Lowest energy at 5 flux quanta per cell in a hexagonal lattice with plane group p6mm

A spinless charge in the infinite plane has H = (−i∇ − A)² + V, with

V = −0.05 C₁
C₁ = cos x + cos y + cos(x − y)

The coordinates are the phases bᵢ·r of the cell's reciprocal basis, so ∇² = ∂x² + ∂x∂y + ∂y², with energies in units of ħ²b₁²/2m. Reciprocal vectors G = (h, j) have integer entries, and |G|² = h² + hj + j². Lengths are in units of 1/b₁. The field B = curl A is uniform, and B times the cell's area is 2π × 5. Bound the bottom E₀ of the spectrum.

Bounds are rounded outwards (lower ones down, upper ones up) unless marked ≈, and the factors exp(−X/2) and √(1 − exp(−X)) below are rounded up. Percentages come from the printed numbers.

The cell's area is 4π²/√0.75, so B ≈ 0.6891611, and without V the Landau levels are (2n + 1)B. Term by term, V ≥ v = −(0.05×3) = −0.15. Hence E₀ ≥ B + v ≥ 0.5391. By the diamagnetic inequality, E₀ is also at least its value with no field, which plane waves put above −0.0040. To mix the two, let K = (−i∇ − A)² ≥ B and write H = 0.9K + (0.1K + V). The bracket is at least the bottom of −0.1∇² + V, which plane waves put above −0.0444. So E₀ ≥ 0.9B − 0.0444 ≥ 0.5758, better than either.

Let P project on the lowest Landau level. It turns a wave exp(iG·r) into exp(−X/2) times a unitary, with X = |G|²/2B. These are the waves of V and V²:

wave | G² | sum of coefficients' sizes ≤ | X | exp(−X/2) ≤
C₁ | 1 | 3 | 0.726 | 0.696
C₂ = cos(2x − y) + cos(x − 2y) + cos(x + y) | 3 | 3 | 2.18 | 0.337
C₃ = cos 2x + cos 2y + cos(2x − 2y) | 4 | 3 | 2.90 | 0.235

So ‖PVP‖ ≤ 0.15×0.696 = 0.1044. Each wave leaks out of the level with amplitude √(1 − exp(−X)), so the squared coupling to higher levels is at most (0.15×0.719)² ≤ 0.0117. It's also at most ‖PV²P‖, and
V² = 0.00375 + 0.0025 C₁ + 0.0025 C₂ + 0.00125 C₃
makes that at most 0.00375 + 0.0075×0.696 + 0.0075×0.337 + 0.00375×0.235 ≤ 0.0124. The two blocks of H are at least B − 0.1044 ≥ 0.58476 and 3B + v ≥ 1.91748. The 2×2 matrix with that diagonal and squared coupling 0.0117 gives E₀ ≥ 0.5760, the best so far. From above, the level's Gaussian state damps each wave by exp(−X). Centred at (0, 0)π, where C₁ ≈ 3.00, it gives E₀ ≤ 0.6166.

The unitaries for (1, 0) and (0, 1) commute up to exp(±2πi × 1/5), so they reduce to 5×5 clock and shift matrices, times phases exp(iθ₁) and exp(iθ₂). Now let P keep N levels. At each θ, Ritz's method gives an upper bound. Any E < (2N + 1)B + v is a lower one if no eigenvalue falls below it on subtracting [PV²P − (PVP)²]/[(2N + 1)B + v − E] (Schur). The best state's energy is stationary in θ, so a grid of half-spacing δ misses it by at most ½Σ|V(G)|(|h| + |j|)²δ² ≈ 0.150δ², an allowance that the lower bounds include.

N | (2N + 1)B + v | E₀ ≥ | E₀ ≤ | width/(B − E₀) | allowance for θ | time
1 | 1.92 | 0.6140 | 0.6165 | 3.3% | 2.0×10⁻⁵ | 1.4 s
2 | 3.30 | 0.61436 | 0.61457 | 0.28% | 2.0×10⁻⁵ | 1.4 s
4 | 6.05 | 0.614375 | 0.614397 | 0.029% | 2.0×10⁻⁵ | 2.0 s

So 0.614375 ≤ E₀ ≤ 0.614397, and the lattice lowers the energy by between 0.074764 and 0.074787. The lowest level's upper bound alone finds 97% of the proved 0.074764. At other fields:

flux quanta | B | E₀ | B − E₀
0 | 0 | [−0.0040, −0.0039] | [0.0039, 0.0040]
3 | 0.413497 | [0.3630, 0.3632] | [0.0502, 0.0505]
5 | 0.6891611 | [0.614375, 0.614397] | [0.074764, 0.074787]
10 | 1.37832 | [1.2733, 1.2735] | [0.1048, 0.1051]